A one-dimensional cluster A₃B₂ with contact forces

The real line holds three bosons A of mass 9 and two bosons B of mass 5. H = Σpᵢ²/2mᵢ + Σgᵢⱼδ(xᵢ − xⱼ) over ten pairs (ħ = 1), where g(AA) = −2, g(AB) = −2 and g(BB) = 1. Is A₃B₂ stable, and where is the bottom E of its spectrum?

Decimal bounds, including those on the margin of stability, are rounded outwards (lower ones down, upper ones up). Percentages come from the printed bounds.

A pair of reduced mass μ has the cusp exp(−κ|x|), with κ = −μg: κ(AA) = 2 × 9/2 = 9, κ(AB) = 2 × 45/14 = 45/7 and κ(BB) = −1 × 5/2 = −5/2. So A₂ is bound at −½ × 9 × 2 = −9 and AB is bound at −½ × 45/7 × 2 = −45/7.

Hall–Post: the internal kinetic energy is the sum of the pairs' relative ones with weights (mᵢ + mⱼ)/37, and each weight divides that pair's energy. Dropping the BB repulsion leaves E ≥ −3 × 9/(18/37) − 6 × (45/7)/(14/37) = −15429/98 ≥ −157.4388.

Barta: E is at least the least Hψ/ψ of any positive ψ. The product ψ of the ten cusps cancels every δ, and decays in each gap at the rate a = Σκ of the pairs spanning it. With vᵢ = −∂ᵢ ln ψ/mᵢ, the six orderings up to reflection have
ordering | a | v | Hψ/ψ = −Σ½mv² | probability
AAABB | 216/7, 306/7, 270/7, 235/14 | −24/7, −10/7, 4/7, 61/14, 47/14 | −2592/49 − 450/49 − 72/49 − 18605/392 − 11045/392 = −27281/196 | 0.1735
AABAB | 216/7, 306/7, 487/14, 235/14 | −24/7, −10/7, 25/14, 2, 47/14 | −2592/49 − 450/49 − 3125/392 − 18 − 11045/392 = −22781/196 | 0.1923
AABBA | 216/7, 306/7, 487/14, 216/7 | −24/7, −10/7, 25/14, 11/14, 24/7 | −2592/49 − 450/49 − 3125/392 − 605/392 − 2592/49 = −24401/196 | 0.1046
ABAAB | 216/7, 487/14, 487/14, 235/14 | −24/7, −11/14, 0, 2, 47/14 | −2592/49 − 605/392 − 18 − 11045/392 = −19721/196 | 0.2417
ABABA | 216/7, 487/14, 487/14, 216/7 | −24/7, −11/14, 0, 11/14, 24/7 | −2592/49 − 605/392 − 605/392 − 2592/49 = −21341/196 | 0.0657
BAAAB | 235/14, 487/14, 487/14, 235/14 | −47/14, −2, 0, 2, 47/14 | −11045/392 − 18 − 18 − 11045/392 = −18101/196 | 0.2222
The least value, in AAABB, proves E ≥ −27281/196 ≥ −139.1888. The probabilities go as 1/Πa, halved for ABABA and BAAAB with no separate mirror image, and averaging with their unrounded values gives E ≤ −111.5157.

The v need not be a gradient. Squaring ∂ᵢ + mᵢvᵢ proves E ≥ −max Σ½mv² whenever the separation speeds of two neighbours, before and after their exchange, add up to at least −2g: 4 for AA, 4 for AB and −2 for BB. The optimum rounds to this, with v reversed and negated in mirror images.
ordering | v | Σ½mv²
AAABB | −3.23, −1.23, 0.77, 3.82, 2.82 | 112.78615
AABAB | −3.35, −1.35, 1.18, 2.13, 3.48 | 112.87555
AABBA | −3.29, −1.29, 1.65, 0.65, 3.3 | 113.0644
ABAAB | −3.46, −1.38, 0.09, 2.09, 3.7 | 112.5511
ABABA | −3.45, −1.06, 0, 1.06, 3.45 | 112.7405
BAAAB | −3.92, −2, 0, 2, 3.92 | 112.832
In ABAAB, for instance, AB has 2.08 + 1.92 = 4 with BAAAB, BA has 1.47 + 2.53 = 4 with AABAB, AA has 2 × 2 = 4 and AB has 1.61 + 2.39 = 4 with ABABA. Hence E ≥ −113.0644.

For an upper bound, let the rate in a gap depend freely on the two groups that it separates: a = 30.5 for A–A₂B₂, 17.7 for B–A₃B, 42.6 for A₂–AB₂, 36 for AB–A₂B and 36.5 for B₂–A₃.
ordering | probability | v | Σ½mv² | contacts Σga
AAABB | 0.1929 | −61/18, −121/90, 61/90, 3.76, 3.54 | 128.6 | −61 − 85.2 − 73 + 17.7 = −201.5
AABAB | 0.1956 | −61/18, −121/90, 1.32, 61/30, 3.54 | 114.1 | −61 − 85.2 − 72 − 35.4 = −253.6
AABBA | 0.1135 | −61/18, −121/90, 1.32, 1.1, 61/18 | 118.9 | −61 − 85.2 + 36 − 61 = −171.2
ABAAB | 0.2314 | −61/18, −1.1, 0, 61/30, 3.54 | 104.6 | −61 − 72 − 72 − 35.4 = −240.4
ABABA | 0.0672 | −61/18, −1.1, 0, 1.1, 61/18 | 109.4 | −61 − 72 − 72 − 61 = −266
BAAAB | 0.1994 | −3.54, −61/30, 0, 61/30, 3.54 | 99.87 | −35.4 − 72 − 72 − 35.4 = −214.8
The unrounded entries give E ≤ −112.1486, and sums of 3, 8 and 24 such functions, with identical particles told apart and then symmetrized, give −112.2275, −112.4081 and −112.4328 (4.1 s).

Against E ≤ −112.4328, relative gaps are 40% for Hall–Post, 24% for Barta and 0.32% for the unrounded v, whose bound is −112.7893 (10 ms). Dropping the BB repulsion lowers that to −120.487. Uncertified, the optimum's multipliers (and the trial state) give probability 0.222 (0.230) to ABAAB, 0.219 (0.205) to AAABB and 0.200 (0.201) to AABAB, the trial state's three likeliest orderings, while ⟨δ⟩ is 15.40 (15.38) for AA, 11.68 (11.65) for AB and 6.94 (7.28) for BB.

The same bound on the fragments gives thresholds of at least −76.9134 for B + A₃B, at least −45.4319 for A + A₂B₂, −36 for B₂ + A₃, at least −35.4984 for AB + A₂B and at least −19.9290 for A₂ + AB₂. So A₃B₂ is stable, by at least 35.5194, or about 32% of |E|.